The Hartree–Fock weight in cyanoacetylene, from energy moments

Cyanoacetylene, HCCCN, is linear, in the order H–C–C′–C″–N along z. It has C–H = 1.08 Å, C–C′ = 1.21 Å, C′–C″ = 1.38 Å and C″–N = 1.16 Å. Ĥ is the Coulomb Hamiltonian of 8 electrons (18 more are frozen) in 9 orbitals: 1π⁴ 2π⁴ of Hartree–Fock (RHF) in cc-pVDZ, and the lowest 5 of the 8 virtual combinations closest to the STO-3G space. Its rounded integrals define a finite-basis problem, not the continuum one. Energies are in mEh, with totals counted from E(RHF) = −168.560 Eh. The Fock levels are 1π −543 (39% on C″), 2π −424 (37% on C), 3π 184 (35% on C), 10σ 431 and 4π 436 (33% on C″). Percentages are uncertified weights of orbitals on atoms and, below, of vectors in excitations i → a of the RHF determinant (only the largest are listed).

ψ is the lowest of 1500 ¹A₁ states (in C₂v), with energy E₀. Bound w = |⟨Φ|ψ⟩|², for the RHF determinant Φ, from its Lanczos coefficients a_k (diagonal) and b_k, which encode its energy moments, and a sharp floor under the second level. Bounds are rounded outwards. Widths are taken from the printed bounds; other table entries, intermediate steps and diagnostics use unrounded values.

As exceptions, (V/D)², the share of the variance and the share of the slack come from the printed numbers.

The second ¹A₁ level (87% 2π → 3π), rounded down, is β = 170. A verified Cholesky factorization of Ĥ − β plus a rank-one term proves that only ψ lies below it (this step needs the whole matrix, and is not timed below). So w is Φ's whole weight below 170. These are the heaviest excitations in ψ, each with the norm V and mean energy D of its part of ĤΦ, and the first-order weight (V/D)² (all uncertified):
excitation | coupling V | energy D | (V/D)² | weight in ψ
1π 2π → 3π 4π | 267 | 1489 | 0.032 | 0.041
2π² → 3π² | 187 | 982 | 0.036 | 0.035
1π² → 3π² | 176 | 1212 | 0.021 | 0.014
1π² → 4π² | 137 | 1533 | 0.0080 | 0.0080
2π² → 4π² | 158 | 1424 | 0.012 | 0.0074

Their V² make up 95% of the variance, b₁² = 437.12². With a₁ = 0, Cantelli's inequality gives w ≥ 170²/(170² + 437.12²) ≈ 0.131. Next, a₂ = 1336.29, so the Ritz values are 668.145 ∓ √(668.145² + 437.12²) = −130.29 and 1466.58. As E₀ is below the first, averaging (Ĥ − 1466.58)² in Φ gives w ≤ (437.12² + 1466.58²)/1596.87² ≈ 0.919 (Gauss). For the other side, the pivots of the Lanczos matrix minus β start from d₁ = −170, with d₂ = 1336.29 − 170 + 437.12²/170 = 2290.3. Closing the chain with a* = β + b₂²/d₂ = 170 + 628.63²/2290.3 = 342.5 makes β an eigenvalue, with the levels −222.4, 170 and 1731.2 (Gauss–Radau) and the lowest eigenvector (1, −0.5088, 0.5661). No spectrum with these moments has less weight below β (Chebyshev–Markov–Stieltjes), so w ≥ 1/(1 + 0.5088² + 0.5661²) ≈ 0.633.

Repeating this for 10 steps (9 ms to find a_k and b_k), the lowest levels also enclose E₀ (Lehmann, Ritz). The last column uses the uncertified w = 0.8825:
k | a_k | b_k | d_k | a* | E₀ ≥ | E₀ ≤ | w ≥ | w ≤ | width/(1 − w)
1 | 0 | 437 | −170 | −954 | −1124.0 | 0 | 0.131 | 1 | 7.4
2 | 1336 | 629 | 2290 | 343 | −222.4 | −130.2 | 0.633 | 0.919 | 2.4
3 | 2291 | 956 | 1949 | 639 | −160.1 | −144.8 | 0.826 | 0.896 | 0.60
4 | 2362 | 1148 | 1723 | 935 | −151.6 | −147.7 | 0.866 | 0.888 | 0.19
5 | 2475 | 1144 | 1541 | 1019 | −149.8 | −148.6 | 0.8772 | 0.8848 | 0.065
6 | 2740 | 1520 | 1721 | 1512 | −149.29 | −148.86 | 0.8802 | 0.8835 | 0.028
7 | 3718 | 1729 | 2206 | 1525 | −149.12 | −148.95 | 0.8815 | 0.8830 | 0.013
8 | 3373 | 1412 | 1848 | 1248 | −149.052 | −148.996 | 0.88210 | 0.88266 | 0.0048
9 | 3170 | 1727 | 1922 | 1721 | −149.032 | −149.009 | 0.88230 | 0.88255 | 0.0021
10 | 4156 | 1608 | 2435 | 1232 | −149.0216 | −149.0140 | 0.882414 | 0.882504 | 0.00077

At k = 3, 81% of the slack is in the lower bound, whose spectrum puts 0.087 at 170. The true second level has no weight, and the heaviest excited levels have 0.011 at 930 (13% 1π² → 3π²), 0.011 at 1240 (13% 1π² 2π → 3π² 4π) and 0.0052 at 1408 (18% 1π² 2π² → 3π² 4π²), uncertified. Lowering β to 10 or −85 would leave w ≥ 0.695 or 0.315. Knowing E₀ = −149.02 would give Eckart's w ≥ 170/319.02 ≈ 0.532, and Gordon's w ≤ 1/(1 + (149.02/437.12)²) ≈ 0.896, and then [0.844, 0.887] at k = 2, [0.8753, 0.8838] at k = 3 and [0.8804, 0.8829] at k = 4.

Varying C″–N, with new orbitals each time:
C″–N | b₁ | a₂ | b₂ | β | w ≥ (Cantelli) | w at k = 2 | w later | heaviest excitation
1.16 Å | 437 | 1336 | 629 | 170 | 0.131 | [0.633, 0.919] | [0.8802, 0.8835] at k = 6 | 4.1% 1π 2π → 3π 4π
1.40 Å | 447 | 1188 | 651 | 63 | 0.019 | [0.409, 0.900] | [0.8297, 0.8330] at k = 8 | 6.8% 2π² → 3π²
1.60 Å | 452 | 1104 | 689 | −18 | none | [0.191, 0.887] | [0.7774, 0.7800] at k = 10 | 11% 2π² → 3π²
1.90 Å | 423 | 1071 | 793 | −128 | none | [0, 0.893] | [0.7413, 0.7452] at k = 11 | 14% 2π² → 3π²

So w falls at each step from 1.16 Å to 1.90 Å.